A particle in a wavy disc with the harmonics 3 and 6

A hard wall follows (1.5ρ cos t, ρ sin t), with ρ = 1 + 0.05 cos 3t − 0.02 cos 6t. Bound the lowest eigenvalue λ of the continuum −∇² inside.

Bounds, including those on the sums u and v, are rounded outwards (lower ones down, upper ones up). Percentages come from the printed bounds.

The area is 1.502175π, so Faber–Krahn gives λ ≥ 3.849. In polar coordinates, these two sums solve −∇²ψ = k²ψ exactly, for k = 2.03 and 2.07:

u = J₀(2.03r) − 0.08 J₁(2.03r) cos θ + 0.55 J₂(2.03r) cos 2θ + 0.24 J₃(2.03r) cos 3θ + 0.42 J₄(2.03r) cos 4θ + 0.01 J₅(2.03r) cos 5θ − 5.6 J₆(2.03r) cos 6θ
v = J₀(2.07r) − 0.09 J₁(2.07r) cos θ + 0.52 J₂(2.07r) cos 2θ + 0.25 J₃(2.07r) cos 3θ + 0.37 J₄(2.07r) cos 4θ + 0.07 J₅(2.07r) cos 5θ − 5 J₆(2.07r) cos 6θ

Along the part of the wall that symmetry doesn't repeat, with each term rounded to three decimals and left out if that gives zero:

t | r, θ | u on the wall | v on the wall
0° | 1.545, 0.0° | −0.303 − 0.023 + 0.267 + 0.080 + 0.063 + 0.001 − 0.081 = 0.004 | −0.320 − 0.024 + 0.251 + 0.086 + 0.059 + 0.004 − 0.080 = −0.024
15° | 1.524, 10.1° | −0.290 − 0.024 + 0.251 + 0.067 + 0.046 − 0.037 = 0.013 | −0.308 − 0.025 + 0.237 + 0.072 + 0.043 + 0.002 − 0.036 = −0.015
30° | 1.420, 21.1° | −0.218 − 0.028 + 0.197 + 0.031 + 0.005 + 0.030 = 0.017 | −0.239 − 0.030 + 0.187 + 0.034 + 0.005 − 0.001 + 0.030 = −0.014
45° | 1.230, 33.7° | −0.047 − 0.033 + 0.094 − 0.010 − 0.022 + 0.022 = 0.004 | −0.071 − 0.036 + 0.090 − 0.011 − 0.020 − 0.001 + 0.022 = −0.027
60° | 1.065, 49.1° | 0.131 − 0.029 − 0.030 − 0.031 − 0.018 − 0.004 = 0.019 | 0.107 − 0.033 − 0.029 − 0.034 − 0.017 − 0.004 = −0.010
75° | 1.004, 68.1° | 0.202 − 0.017 − 0.143 − 0.030 + 0.001 − 0.005 = 0.008 | 0.179 − 0.019 − 0.139 − 0.032 + 0.001 + 0.001 − 0.005 = −0.014
90° | 1.020, 90.0° | 0.183 − 0.203 + 0.016 + 0.008 = 0.004 | 0.160 − 0.196 + 0.015 + 0.008 = −0.013
105° | 1.078, 111.9° | 0.117 + 0.017 − 0.156 + 0.035 + 0.001 − 0.007 = 0.007 | 0.093 + 0.019 − 0.151 + 0.038 + 0.001 − 0.001 − 0.007 = −0.008
120° | 1.180, 130.9° | 0.005 + 0.027 − 0.034 + 0.040 − 0.026 − 0.008 = 0.004 | −0.019 + 0.030 − 0.033 + 0.043 − 0.024 + 0.001 − 0.008 = −0.010
135° | 1.320, 146.3° | −0.133 + 0.030 + 0.099 + 0.012 − 0.027 + 0.032 = 0.013 | −0.156 + 0.032 + 0.094 + 0.012 − 0.026 + 0.002 + 0.032 = −0.010
150° | 1.420, 158.9° | −0.218 + 0.028 + 0.197 − 0.031 + 0.005 + 0.030 = 0.011 | −0.239 + 0.030 + 0.187 − 0.034 + 0.005 + 0.001 + 0.030 = −0.020
165° | 1.420, 169.9° | −0.218 + 0.030 + 0.249 − 0.060 + 0.037 − 0.025 = 0.013 | −0.239 + 0.032 + 0.236 − 0.064 + 0.035 − 0.002 − 0.025 = −0.027
180° | 1.395, 180.0° | −0.198 + 0.032 + 0.264 − 0.067 + 0.046 − 0.047 = 0.030 | −0.220 + 0.034 + 0.251 − 0.072 + 0.043 − 0.003 − 0.046 = −0.013

A fine grid with a bound on the second derivative proves u ≥ 0.0030 and v ≤ −0.0077 on the whole wall. As v(0) = 1, a nodal domain of v lies inside, so λ ≤ 2.07² = 4.2849. If u were negative somewhere inside, that nodal domain would have the level 2.03², and so by Faber–Krahn an area of at least 1.403π. For r ≤ 0.35, |Jₘ(x)| ≤ (x/2)ᵐ/m! gives u ≥ J₀(0.7105) − 0.066 > 0. The remaining area 1.379675π is too small. So u is positive, and by Barta λ ≥ 2.03² = 4.1209. Linear programs for the coefficients, which must leave a margin for the gaps in the grid, give:

highest order | lower | upper | gap/upper | time
0 | 2.42 | 5.76 | 58% | 0.2 s
1 | 2.61 | 5.56 | 53% | 0.3 s
2 | 3.86 | 4.54 | 15% | 0.5 s
4 | 4.01 | 4.36 | 8.0% | 0.6 s
7 | 4.152 | 4.222 | 1.7% | 0.7 s
11 | 4.171 | 4.203 | 0.76% | 1.2 s
17 | 4.1840 | 4.1899 | 0.14% | 1.6 s

The best lower bound, 4.1840, beats Faber–Krahn by 8.7%.